Ising model on the body-centred tetragonal lattice, with J₁, J₂, W and h

The infinite body-centred tetragonal lattice consists of the integer points (x, y, z) with all three coordinates even or all odd, with metric R² = x² + y² + 3z². Each site has a spin σ = ±1, and H = Σ J σᵢσⱼ + Σ W σᵢσⱼσₖ − Σ h σᵢ, counting each pair once, with couplings labelled by symmetry class. W acts on every image of the triangle (0,0,0), (2,0,0), (1,1,1) (8 per site).

class | R² | example | pairs per site
1 | 4 | (0,0,0) to (2,0,0) | 2
2 | 5 | (0,0,0) to (1,1,1) | 4

Bound the ground-state energy per site, E₀, for (J₁, J₂, W, h) = (−3, 2, 1, 1), (4, 3, 2, 1) and (4, 1, 1, 1).

With spatial averages M = ⟨σ⟩, C = ⟨σᵢσⱼ⟩ and T = ⟨σᵢσⱼσₖ⟩, the energy per site is E = 2J₁C₁ + 4J₂C₂ + 8WT − hM. An inequality that holds in every state of a small cluster can be averaged over all the cluster's symmetry images. That makes it a linear constraint on these moments in any configuration, periodic or not. Below, a, b, c, … are the values on a cluster's sites, in order, and brackets give the classes of their pairs. Each step adds a constraint that the last optimum violates, and minimizes E again. The steps were picked from a wider search, with the final certificate known.

For (−3, 2, 1, 1), E = −M − 6C₁ + 8C₂ + 8T. Term by term, E ≥ −23 at the moments (M, C₁, C₂, T) = (1, 1, −1, −1).
On the pair a (0,0,0), b (1,1,1) [in class 2], L₁ = ⟨(1−a)(1−b)⟩ = 1 − 2M + C₂ ≥ 0. It was −2 at the last optimum; now linear programming gives E ≥ −22 at (0, 1, −1, −1).
On the triangle a (0,0,0), b (2,0,0), c (1,1,1) [ab in class 1; abc in T], ⟨(1−a)(1+b)(1−c) + (1+a)(1−b)(1−c)⟩ = 2 − 2M − 2C₁ + 2T, so L₂ = 1 − M − C₁ + T ≥ 0. It was −1; now E ≥ −21 at (−1, 1, −1, −1).
On the sites of L₁, L₃ = ⟨(1+a)(1+b)⟩ = 1 + 2M + C₂ ≥ 0. It was −2; now E ≥ −16 at (0, 0, −1, −1).
On (0,0,0), (2,0,0), (1,1,1) [ab in class 1; ac, bc in 2], ⟨(a+b+c)²⟩ = 3 + 2C₁ + 4C₂ ≥ 1, as the sum is odd, so L₄ = 1 + C₁ + 2C₂ ≥ 0. It was −1; now E ≥ −14 at (0, 1, −1, 0).
The certificate is E + 14 = 8L₂ + (7/2)L₃ + 2L₄ + (1/2)(1 + C₂), in which no term is negative. From above, a search of periodic cells suggests σ = −1 only where x ≡ 0 mod 2 (2-site cell). Per cell 0 of 4 and 8 of 8 pairs are antiparallel, which matches the optimum, so E₀ = −14.
Relative to the ordering energy (a uniformly random configuration’s energy minus this one’s), 14, the gap went 64%, 57%, 50%, 14%, 0, and dropping one constraint reopens it to 57% (L₂), 50% (L₃) or 14% (L₄). For general couplings the multipliers are 8W on L₂, (8W − h)/2 on L₃, 2J₁ + 8W on L₄ and (8J₂ + h − 8J₁ − 40W)/2 on (1 + C₂). Varying h alone, the proof holds for 0 ≤ h ≤ 8.

For (4, 3, 2, 1), E = −M + 8C₁ + 12C₂ + 16T. With L₁ to L₄, E ≥ −49/2 at (1/2, −1, 0, −1).
On (0,0,0), (2,0,0) [in class 1], L₅ = ⟨(1−a)(1−b)⟩ = 1 − 2M + C₁ ≥ 0. It was −1; now E ≥ −24 at (0, −1, 0, −1).
On (0,0,0), (2,0,0), (1,1,1) [ab in 1; ac, bc in 2; abc in T], L₆ = ⟨(1−a)(1−b)(1+c)⟩ = 1 − M + C₁ − 2C₂ + T ≥ 0. It was −1; now E ≥ −23 at (1/3, −1/3, −1/3, −1).
On the tetrahedron a (0,0,0), b (2,0,0), c (1,−1,1), d (1,1,1) [ab, cd in 1; ac, ad, bc, bd in 2], ⟨(a+b+c+d−1)²⟩ = 5 − 8M + 4C₁ + 8C₂ ≥ 1, so L₇ = 1 − 2M + C₁ + 2C₂ ≥ 0. It was −2/3, but (0, −1/2, −1/4, −1) still reaches −23.
On the sites of L₆, L₈ = ⟨(1+a)(1+b)(1+c)⟩ = 1 + 3M + C₁ + 2C₂ + T ≥ 0. It was −1; now E ≥ −101/5 at (1/5, −1/5, −1/5, −1).
On the tetrahedron a (0,0,0), b (2,0,0), c (1,−1,1), d (1,1,1), add these lines, whose means follow the arrows:
  a + b + c + d → 4M
  2(ab + cd) → 4C₁
  2(ac + ad + bc + bd) → 8C₂
  3(abc + abd + acd + bcd) → 12T
Over 2⁴ states the least sum is −4, so L₉ = 1 + M + C₁ + 2C₂ + 3T ≥ 0. It was −12/5; now E ≥ −17/2 at (1/2, 0, 0, −1/2).
The certificate is E + 17/2 = (1/4)L₂ + (9/8)L₆ + (9/4)L₇ + (39/8)L₉. Take σ = −1 only where x + y + z ≡ 0 mod 4 (4-site cell). Per cell 4 of 8 and 8 of 16 pairs are antiparallel, which matches the optimum, so E₀ = −17/2.
Relative to the ordering energy, 17/2, the gap went 188%, 182%, 171%, 171%, 138%, 0, and dropping one constraint reopens it to 3.3% (L₇) or 138% (L₉). Dropping just L₂ or L₆ costs nothing. As C₁ = −(1/2)L₂ + (1/4)L₆ + (1/6)L₇ + (1/12)L₉, any configuration within ε of E₀ has −2ε ≤ C₁ ≤ (2/9)ε.

For (4, 1, 1, 1), E = −M + 8C₁ + 4C₂ + 8T. With L₁ to L₉, E ≥ −8 at (0, −1, 0, 0).
The certificate is E + 8 = (5/4)L₆ + L₇ + (9/4)L₉ + (7/2)(1 + C₁). Take σ = −1 only where x − y ≡ 0 mod 4 (2-site cell). Per cell 4 of 4 and 4 of 8 pairs are antiparallel, which matches the optimum, so E₀ = −8.
Relative to the ordering energy, 8, dropping one constraint reopens the gap to 17% (L₆) or 33% (L₉). Dropping just L₇ costs nothing. The simpler choice of σ = −1 everywhere has moments (−1, 1, 1, −1), so the certificate's nonzero terms are L₇ = 6 and 1 + C₁ = 2, and it lies 6 + (7/2)·2 = 13 above the lower bound.

The searches whose results were kept took 1 s.